Ground-state positivity for six Pauli strings on two qubits

Each site has a spin ½ with Pauli matrices X, Y, Z, and a string is a product of these. Without a trial state, bound ⟨O⟩ from below in every ground state, for
  (a) H = −2X₁ − 4Z₁ − 2Z₂ + Y₁Z₂ − 2X₁Y₂ − Z₁Y₂
    O = X₁Y₂
  (b) H = −4X₁ − 2Z₁ − 2Z₂ + Y₁Z₂ + 2X₁Y₂ + 4Z₁Y₂
    O = −X₁Y₂
  (c) H = X₁ + 3Z₁ + Z₂ − 2Y₁Z₂ + X₁Y₂ + Z₁Y₂
    O = −Z₁

Lower bounds are rounded down. Percentages come from the rounded numbers as printed.

(a) No operator A can lower a ground state's energy E₀, so ⟨A†[H, A]⟩ = ⟨A†(H − E₀)A⟩ ≥ 0. Write Re for the Hermitian part. Squares have nonnegative means in any state. A commutator with H has mean 0 in any eigenstate. Take
  A₁ = 2Z₂ + iX₁X₂ + iZ₁X₂
    [H, A₁] = 4Y₁X₂ + 4X₁Y₂ + 4Z₁Y₂ − 8iX₁X₂ − 6Z₂ − 4iZ₁X₂
    Re(A₁†[H, A₁]) = −24 − 4X₁ + 4Z₁ + 8Z₂ + 22X₁Y₂ + 14Z₁Y₂
  A₂ = 8 − 4Z₂ − 6Z₁Y₂ + 3iY₁Y₂
    A₂†A₂ = 125 − 64Z₂ − 96Z₁Y₂ − 24Y₁X₂ − 36X₁
  i[H, X₁X₂]/2 = 4Y₁X₂ + 2X₁Y₂ − 2Z₂, whose mean is 0
  i[H, Y₁]/2 = 2Z₁ − 4X₁ + 2Z₁Y₂ − X₁Y₂, whose mean is 0
Let W = 19Re(A₁†[H, A₁]) + 2A₂†A₂ + 12(i[H, X₁X₂]/2) − 37(i[H, Y₁]/2), and compare it with O term by term:
operator | coefficient in W | in 479·O
X₁Y₂ | 19·22 + 12·2 − 37·(−1) = 479 | 479
X₁ | 19·(−4) + 2·(−36) − 37·(−4) = 0 | 0
Z₁ | 19·4 − 37·2 = 2 | 0
Z₂ | 19·8 + 2·(−64) + 12·(−2) = 0 | 0
Z₁Y₂ | 19·14 + 2·(−96) − 37·2 = 0 | 0
Y₁X₂ | 2·(−24) + 12·4 = 0 | 0
1 | 19·(−24) + 2·125 = −206 | 0
So 479·O = W + 206 − 2Z₁. As ⟨W⟩ ≥ 0 and no string's mean exceeds 1 in size, ⟨O⟩ ≥ (206 − 2)/479 = 204/479 ≥ 0.4258.

Numerically (uncertified) the mean is 0.467, of which the bound proves 91%.

(b) Take
  A₁ = Z₁Y₂ + Z₁ − iY₁Z₂
    [H, A₁] = 4iY₁Y₂ + 4iY₁ − 8Z₁Z₂ + (4 + 2i)X₁Z₂ + 4iZ₁X₂
    Re(A₁†[H, A₁]) = 16X₁ + 12X₁Y₂ + 4Z₁ − 4Y₁X₂ − 8Z₂ − 2Y₁Z₂
  A₂ = 5Z₂ − 6iX₁X₂ + 4X₁Z₂ − 2Z₁Z₂ − 2iZ₁X₂
    [H, A₂] = −40Z₂ − 32iY₁Z₂ − 8Y₁X₂ − 24X₁Y₂ − 4iX₁ − 8iZ₁ − 8Z₁Y₂ + 20iX₁X₂ + 40iZ₁X₂
    Re(A₂†[H, A₂]) = −400 − 112X₁ + 256Z₁ + 160Z₂ − 40Y₁Z₂ − 388X₁Y₂ − 56Z₁Y₂ + 40X₂ + 80Y₁X₂
  i[H, Y₁Y₂]/2 = 4Z₁Y₂ − 2X₁Y₂ − 2Y₁X₂ + X₂ − 2Z₁ + 4X₁, whose mean is 0
  i[H, X₁X₂]/2 = 2Y₁X₂ + 2X₁Y₂ + 2Z₂, whose mean is 0
  i[H, Y₁]/2 = 4Z₁ − 2X₁ − 2Z₁Y₂ + 4X₁Y₂, whose mean is 0
Let W = 4Re(A₁†[H, A₁]) + Re(A₂†[H, A₂]) − 29(i[H, Y₁Y₂]/2) − 61(i[H, X₁X₂]/2) − 82(i[H, Y₁]/2):
operator | in W | in 732·O
X₁Y₂ | 4·12 − 388 − 29·(−2) − 61·2 − 82·4 = −732 | −732
X₁ | 4·16 − 112 − 29·4 − 82·(−2) = 0 | 0
Z₁ | 4·4 + 256 − 29·(−2) − 82·4 = 2 | 0
Y₁X₂ | 4·(−4) + 80 − 29·(−2) − 61·2 = 0 | 0
Z₂ | 4·(−8) + 160 − 61·2 = 6 | 0
Y₁Z₂ | 4·(−2) − 40 = −48 | 0
Z₁Y₂ | −56 − 29·4 − 82·(−2) = −8 | 0
X₂ | 40 − 29 = 11 | 0
1 | −400 | 0
So 732·O = W + 400 − 2Z₁ − 6Z₂ + 48Y₁Z₂ + 8Z₁Y₂ − 11X₂. Thus ⟨O⟩ ≥ (400 − 2 − 6 − 48 − 8 − 11)/732 = 325/732 ≥ 0.4439.

Numerically the mean is 0.602, of which the bound proves 74%.

(c) Take
  A₁ = 3Y₁Z₂ + 2iX₁Z₂ − iZ₁Z₂
    [H, A₁] = 6iZ₁Z₂ − 14Y₁Z₂ − 18iX₁Z₂ − 4X₁ − 8Z₁ − 2X₂
    Re(A₁†[H, A₁]) = −84 − 32X₁ − 82Z₁ + 20Y₁Z₂ − 4X₁Y₂ + 2Z₁Y₂
  i[H, Y₁]/2 = −Z₁ + 3X₁ − Z₁Y₂ + X₁Y₂, whose mean is 0
  i[H, X₁Z₂]/2 = −3Y₁Z₂ − 2Z₁ − X₂, whose mean is 0
  i[H, Y₁Y₂]/2 = −Z₁Y₂ + 3X₁Y₂ + Y₁X₂ − 2X₂ − Z₁ + X₁, whose mean is 0
Let W = 7Re(A₁†[H, A₁]) + 81(i[H, Y₁]/2) + 42(i[H, X₁Z₂]/2) − 19(i[H, Y₁Y₂]/2):
operator | in W | in 720·O
Z₁ | 7·(−82) + 81·(−1) + 42·(−2) − 19·(−1) = −720 | −720
X₁ | 7·(−32) + 81·3 − 19 = 0 | 0
Y₁Z₂ | 7·20 + 42·(−3) = 14 | 0
X₁Y₂ | 7·(−4) + 81 − 19·3 = −4 | 0
Z₁Y₂ | 7·2 + 81·(−1) − 19·(−1) = −48 | 0
X₂ | 42·(−1) − 19·(−2) = −4 | 0
Y₁X₂ | −19 | 0
1 | 7·(−84) = −588 | 0
So 720·O = W + 588 − 14Y₁Z₂ + 4X₁Y₂ + 48Z₁Y₂ + 4X₂ + 19Y₁X₂. Thus ⟨O⟩ ≥ (588 − 14 − 4 − 48 − 4 − 19)/720 = 499/720 ≥ 0.6930.

Numerically the mean is 0.764, of which the bound proves 91%.